The order of levels in a quadratic-plus-quartic potential in three dimensions

(a) A particle in three dimensions has H = −∇² + V with V = r⁴/2 − r²/4 (ħ²/2m = 1). Let E(n, ℓ) be the level with n radial nodes and angular momentum ℓ ≥ 0. Place E(1, 2) among the nodeless levels E(0, ℓ).
(b) As in (a), with V = r⁴/2 − 2r².

Bounds are rounded outwards (lower ones down, upper ones up). Percentages come from the rounded numbers as printed.

(a) Sector ℓ = 2. Writing ψ = r²Yf(r), with Y a spherical harmonic, makes f a radial function in 7 dimensions, with ∇²f = f″ + 6f′/r and weight r⁶. Let ξ = P exp(−∫W dr) have one node. States that vanish at ξ's node form a subspace of codimension one, on which Barta's argument works on each side, so E(1, 2) ≥ inf U with U = Hξ/ξ = V + div W − W² + (2WP′ − ∇²P)/P and div W = W′ + 6W/r. W is chosen to cancel the pole, and primes mean d/dr. Take P = r² − 2 and W = 7r/4. Then
  2WP′ − ∇²P = 7r² − 14 = 7(r² − 2)
  V + div W − W² = r⁴/2 − 53r²/16 + 49/4
  U = r⁴/2 − 53r²/16 + 77/4
  U − 55/4 = r⁴/2 − 53r²/16 + 11/2 = (1/2)(r² − 53/16)² + 7/512 ≥ 0
so E(1, 2) ≥ 55/4 = 13.75.

Take φ = √r·e^(−r²) and the orthogonal χ = (r² − 2)φ. Matrix elements are taken as (g, Hh) = ∫(g′h′ + Vgh). Averaging over the normalized φ², ⟨rⁿ⁺²⟩/⟨rⁿ⟩ = (n + 8)/4, so ⟨1/r²⟩ = 2/3, ⟨r²⟩ = 2, ⟨r⁴⟩ = 5, ⟨r⁶⟩ = 15 and ⟨r⁸⟩ = 105/2. Then
  (φ, Hφ) = ⟨r⁴/2 + 15r²/4 − 2 + 1/(4r²)⟩ = 5/2 + 15/2 − 2 + 1/6 = 49/6
  (φ, Hχ) = ⟨r⁶/2 + 11r⁴/4 − 27r²/2 + 21/4 − 1/(2r²)⟩ = 15/2 + 55/4 − 27 + 21/4 − 1/3 = −5/6
  (χ, Hχ) = ⟨r⁸/2 + 7r⁶/4 − 23r⁴ + 181r²/4 − 13 + 1/r²⟩ = 105/4 + 105/4 − 115 + 181/2 − 13 + 2/3 = 47/3
  ‖χ‖² = ⟨r⁴ − 4r² + 4⟩ = 5 − 8 + 4 = 1
The Ritz values solve (E − 49/6)(E − 47/3) = 25/36, so E(0, 2) ≤ 143/12 − √((15/4)² + 25/36) = 143/12 − 5√85/12 < 8.08 and E(1, 2) ≤ 143/12 + √((15/4)² + 25/36) = 143/12 + 5√85/12 < 15.76.

Sector ℓ = 3, where ψ = r³f(r) times a harmonic and the weight is r⁸. Take f = φ = r e^(−r²), so that f′/φ = 1/r − 2r. Averaging over the normalized φ², ⟨rⁿ⁺²⟩/⟨rⁿ⟩ = (n + 11)/4, so ⟨1/r²⟩ = 4/9, ⟨r²⟩ = 11/4 and ⟨r⁴⟩ = 143/16. Then
  kinetic = ⟨4r² − 4 + 1/r²⟩ = 11 − 4 + 4/9 = 67/9
  potential = ⟨r⁴/2 − r²/4⟩ = 143/32 − 11/16 = 121/32
and E(0, 3) ≤ 67/9 + 121/32 = 3233/288 < 11.23.

Sector ℓ = 5, where ψ = r⁵f(r) times a harmonic and the weight is r¹². Here H ≥ inf U with U = V + div W − W² and div W = W′ + 12W/r. For W = 2r,
  div W = 26 and W² = 4r²
  U = r⁴/2 − 17r²/4 + 26
  U − 543/32 = r⁴/2 − 17r²/4 + 289/32 = (1/2)(r² − 17/4)² ≥ 0
so E(0, 5) ≥ 543/32 > 16.96.

So E(0, 3) < E(1, 2) < E(0, 5), with 13.75 ≤ E(1, 2) ≤ 15.76, a width of 26% of its numerical height above E(0, 2). These bounds don't place E(0, 4). Numerically (uncertified), E(1, 2) ≈ 15.688, E(0, 2) ≈ 8.058, E(0, 3) ≈ 11.190, E(0, 4) ≈ 14.565 and E(0, 5) ≈ 18.154.

(b) Sector ℓ = 2. Writing ψ = r²Yf(r), with Y a spherical harmonic, makes f a radial function in 7 dimensions, with ∇²f = f″ + 6f′/r and weight r⁶. The harmonic potential V₀ = 9r²/4 has levels eₙ = (3/2)(4n + 7). Since
  V − V₀ + 289/32 = r⁴/2 − 17r²/4 + 289/32 = (1/2)(r² − 17/4)² ≥ 0
min–max gives E(1, 2) ≥ 33/2 − 289/32 = 239/32.

Take φ = r^(3/2) e^(−r²) and the orthogonal χ = (r² − 5/2)φ. Averaging over the normalized φ², ⟨rⁿ⁺²⟩/⟨rⁿ⟩ = (n + 10)/4, so ⟨1/r²⟩ = 1/2, ⟨r²⟩ = 5/2, ⟨r⁴⟩ = 15/2, ⟨r⁶⟩ = 105/4 and ⟨r⁸⟩ = 105. Then
  (φ, Hφ) = ⟨r⁴/2 + 2r² − 6 + 9/(4r²)⟩ = 15/4 + 5 − 6 + 9/8 = 31/8
  (φ, Hχ) = ⟨r⁶/2 + 3r⁴/4 − 15r² + 81/4 − 45/(8r²)⟩ = 105/8 + 45/8 − 75/2 + 81/4 − 45/16 = −21/16
  (χ, Hχ) = ⟨r⁸/2 − r⁶/2 − 167r⁴/8 + 299r²/4 − 255/4 + 225/(16r²)⟩ = 105/2 − 105/8 − 2505/16 + 1495/8 − 255/4 + 225/32 = 415/32
  ‖χ‖² = ⟨r⁴ − 5r² + 25/4⟩ = 15/2 − 25/2 + 25/4 = 5/4
The Ritz values solve (E − 31/8)(E − 83/8) = 441/320, so E(0, 2) ≤ 57/8 − √((13/4)² + 441/320) = 57/8 − √19105/40 < 3.67 and E(1, 2) ≤ 57/8 + √((13/4)² + 441/320) = 57/8 + √19105/40 < 10.59.

Sector ℓ = 3, where ψ = r³f(r) times a harmonic and the weight is r⁸. Take f = φ = r² e^(−r²), so that f′/φ = 2/r − 2r. Averaging over the normalized φ², ⟨rⁿ⁺²⟩/⟨rⁿ⟩ = (n + 13)/4, so ⟨1/r²⟩ = 4/11, ⟨r²⟩ = 13/4 and ⟨r⁴⟩ = 195/16. Then
  kinetic = ⟨4r² − 8 + 4/r²⟩ = 13 − 8 + 16/11 = 71/11
  potential = ⟨r⁴/2 − 2r²⟩ = 195/32 − 13/2 = −13/32
and E(0, 3) ≤ 71/11 − 13/32 = 2129/352 < 6.05.

Sector ℓ = 5, where ψ = r⁵f(r) times a harmonic and the weight is r¹². Here H ≥ inf U with U = V + div W − W² and div W = W′ + 12W/r. For W = 17r²/25 − 3r/25 + 14/25,
  div W = 238r/25 − 39/25 + 168/(25r) and W² = 289r⁴/625 − 102r³/625 + 97r²/125 − 84r/625 + 196/625
  U = 47r⁴/1250 + 102r³/625 − 347r²/125 + 6034r/625 − 1171/625 + 168/(25r)
  r(U − 347/30) = 47r⁵/1250 + 102r⁴/625 − 347r³/125 + 6034r²/625 − 50401r/3750 + 168/25 = (r − 3/2)²[(47/1250)r(r − 3)² + (627/1250)(r − 19/8)² + 29r/2500 + 3501/80000] + (1/16)(r − 2)² + 143r/60000 + 221/40000 ≥ 0
so E(0, 5) ≥ 347/30 > 11.56.

So E(0, 3) < E(1, 2) < E(0, 5), with 7.46 ≤ E(1, 2) ≤ 10.59, a width of 46% of its numerical height above E(0, 2). These bounds don't place E(0, 4). Numerically (uncertified), E(1, 2) ≈ 10.355, E(0, 2) ≈ 3.611, E(0, 3) ≈ 5.989, E(0, 4) ≈ 8.667 and E(0, 5) ≈ 11.603.